Magnetization steps of spins 1 on a heptagonal trapezohedron

All 16 sites have spin s = 1. H = Σ J Sᵢ·Sⱼ over 28 bonds:
J = 1 on the path 1–2–…–14, 1–14, 1–15, 2–16, 3–15, 4–16, 5–15, 6–16, 7–15, 8–16, 9–15, 10–16, 11–15, 12–16, 13–15, 14–16
Bound the lowest energy E(S) of each total spin. With M the total Sᶻ, which M are provably the ground state's in H − hM?

Bounds on E(S) are rounded outwards (lower ones down, upper ones up), and the largest ε is rounded up. Gaps, steps and percentages come from the printed numbers.

The polarized state has E(16) = 28×1 = 28. A magnon Σ uᵢS⁻ᵢ lowers this by ε if εuᵢ = Σⱼ J sⱼ(uᵢ − uⱼ). Here Σⱼ J sⱼ is 3 on {1…14} and 7 on {15,16}, which leads to ε(ε − 8)(ε² − 12ε + 28)(ε³ − 8ε² + 19ε − 13)²(ε³ − 10ε² + 31ε − 29)² = 0. The largest ε is the top root of ε² − 12ε + 28, just under 8.8285. With each spin split into 2s spins 1/2, magnons are bosons whose hard cores and SᶻSᶻ repulsion (J > 0) only raise the energy, so E(16 − k) ≥ 28 − 8.8285k, and ε is the saturation field.

For S = 12, split H − 7M into solvable pieces and their symmetry images, whose minima add up to a lower bound. S(A) sums the spins on the sites A, and a ⊗ b → c gives the sizes of two spins and of their sum. M′ is a piece's own M:
  S₁·S₂ − 2M′ is least at 1 ⊗ 1 → 1: −1 − 2×1 = −3 [14 images]
  (1/3) S₁₅·S(1,3,5) − M′ is least at 1 ⊗ 3 → 2: (1/3)×(−4) − 1×2 = −10/3 [14 images]
Bonds in several pieces get their full J: 3×1/3 = 1 on 1–15 (and bonds equivalent by symmetry). The pieces' fields total 2×2 + 3×1 = 7 on 1…14; 7×1 = 7 on 15, 16. The sum is −14×3 − 14×10/3 = −266/3, so at M = S, E(S) ≥ −266/3 + 7S.

A moment bound minimizes ⟨H⟩ requiring only ⟨O†O⟩ ≥ 0 for spin polynomials O of a given degree (at degree 3, scalars and vectors on connected sites), and that S² acts as S(S+1) in the moments used. From degree 2 it also uses two facts about a sector's lowest state: ⟨[H, Sᵢ·Sⱼ×Sₖ]⟩ = 0, and ⟨[O, [H, O]]⟩ ≥ 0 for O = Σ c Sᵢ·Sⱼ. At S = 12 the sizes are 10 (<0.1 s), 329 (0.7 s) and 1834 (9 s) moments. Certified bounds on E(S), with the pieces retuned for each S:
S | multiplets | magnons ≥ | pieces ≥ | degree 1 ≥ | degree 2 ≥ | degree 3 ≥ | trial ≤
15 | 15 | 19.171 | 19.157 | −11.884 | 18.931 | 19.171 | 19.172
14 | 120 | 10.343 | 10.315 | −17.782 | 10.556 | 10.836 | 10.849
13 | 664 | 1.514 | 2.333 | −23.130 | 2.932 | 3.309 | 3.348
12 | 2820 | −7.314 | −4.667 | −27.997 | −3.611 | −3.439 | −3.424
11 | 9708 | −16.143 | −11.600 | −32.422 | −8.538 | −8.240 | −8.161
10 | 28,000 | −24.971 | −17.200 | −36.433 | −12.897 | −12.534 | −12.416
9 | 69,120 | −33.800 | −22.000 | −40.046 | −16.787 | −16.396 | −16.258
8 | 148,122 | −42.628 | −25.500 | −43.274 | −20.250 | −19.858 | −19.712
7 | 278,070 | −51.457 | −29.000 | −46.126 | −23.307 | −22.933 | −22.788
6 | 459,576 | −60.285 | −31.667 | −48.609 | −25.970 | −25.629 | −25.490
5 | 669,240 | −69.114 | −34.000 | −50.730 | −28.247 | −27.949 | −27.820
4 | 854,880 | −77.942 | −36.000 | −52.491 | −30.140 | −29.892 | −29.777
3 | 945,504 | −86.771 | −36.000 | −53.897 | −31.652 | −31.452 | −31.354
2 | 877,320 | −95.599 | −36.000 | −54.950 | −32.778 | −32.624 | −32.547
1 | 625,992 | −104.428 | −36.000 | −55.650 | −33.520 | −33.400 | −33.348
0 | 227,475 | −113.256 | −36.000 | −56.001 | −33.880 | −33.770 | −33.751

Relative to the spectrum's width, about 28 + 33.751 = 61.751, the worst gaps to the trial energies are 129% for magnons (at S = 0), 10% for pieces (at S = 4), 50% for degree 1 (at S = 15), 0.87% for degree 2 (at S = 8) and 0.24% for degree 3 (at S = 8).

M = S is lowest wherever its trial energy − hS is below the lower bound − hS′ of every other spin S′. That proves these steps below saturation:
  M = 0 between h = 0 and −33.4 + 33.751 = 0.351
  M = 1 between h = −33.348 + 33.77 = 0.422 and −32.624 + 33.348 = 0.724
  M = 2 between h = −32.547 + 33.4 = 0.853 and −31.452 + 32.547 = 1.095
  M = 3 between h = −31.354 + 32.624 = 1.27 and −29.892 + 31.354 = 1.462
  M = 4 between h = −29.777 + 31.452 = 1.675 and −27.949 + 29.777 = 1.828
  M = 5 between h = −27.82 + 29.892 = 2.072 and −25.629 + 27.82 = 2.191
  M = 6 between h = −25.49 + 27.949 = 2.459 and −22.933 + 25.49 = 2.557
  M = 7 between h = −22.788 + 25.629 = 2.841 and −19.858 + 22.788 = 2.93
  M = 8 between h = −19.712 + 22.933 = 3.221 and −16.396 + 19.712 = 3.316
  M = 9 between h = −16.258 + 19.858 = 3.6 and −12.534 + 16.258 = 3.724
  M = 10 between h = −12.416 + 16.396 = 3.98 and −8.24 + 12.416 = 4.176
  M = 11 between h = −8.161 + 12.534 = 4.373 and −3.439 + 8.161 = 4.722
  M = 12 between h = −3.424 + 8.24 = 4.816 and 3.309 + 3.424 = 6.733
  M = 13 between h = 3.348 + 3.439 = 6.787 and 10.836 − 3.348 = 7.488
  M = 14 between h = 10.849 − 3.309 = 7.54 and 19.171 − 10.849 = 8.322
  M = 15 between h = 19.172 − 10.836 = 8.336 and 28 − 19.172 = 8.828
The widest of these, at 3/4 of the full M, spans 22% of the saturation field. The graph is bipartite, so Lieb–Mattis gives S = 0 at h = 0 without any numerics.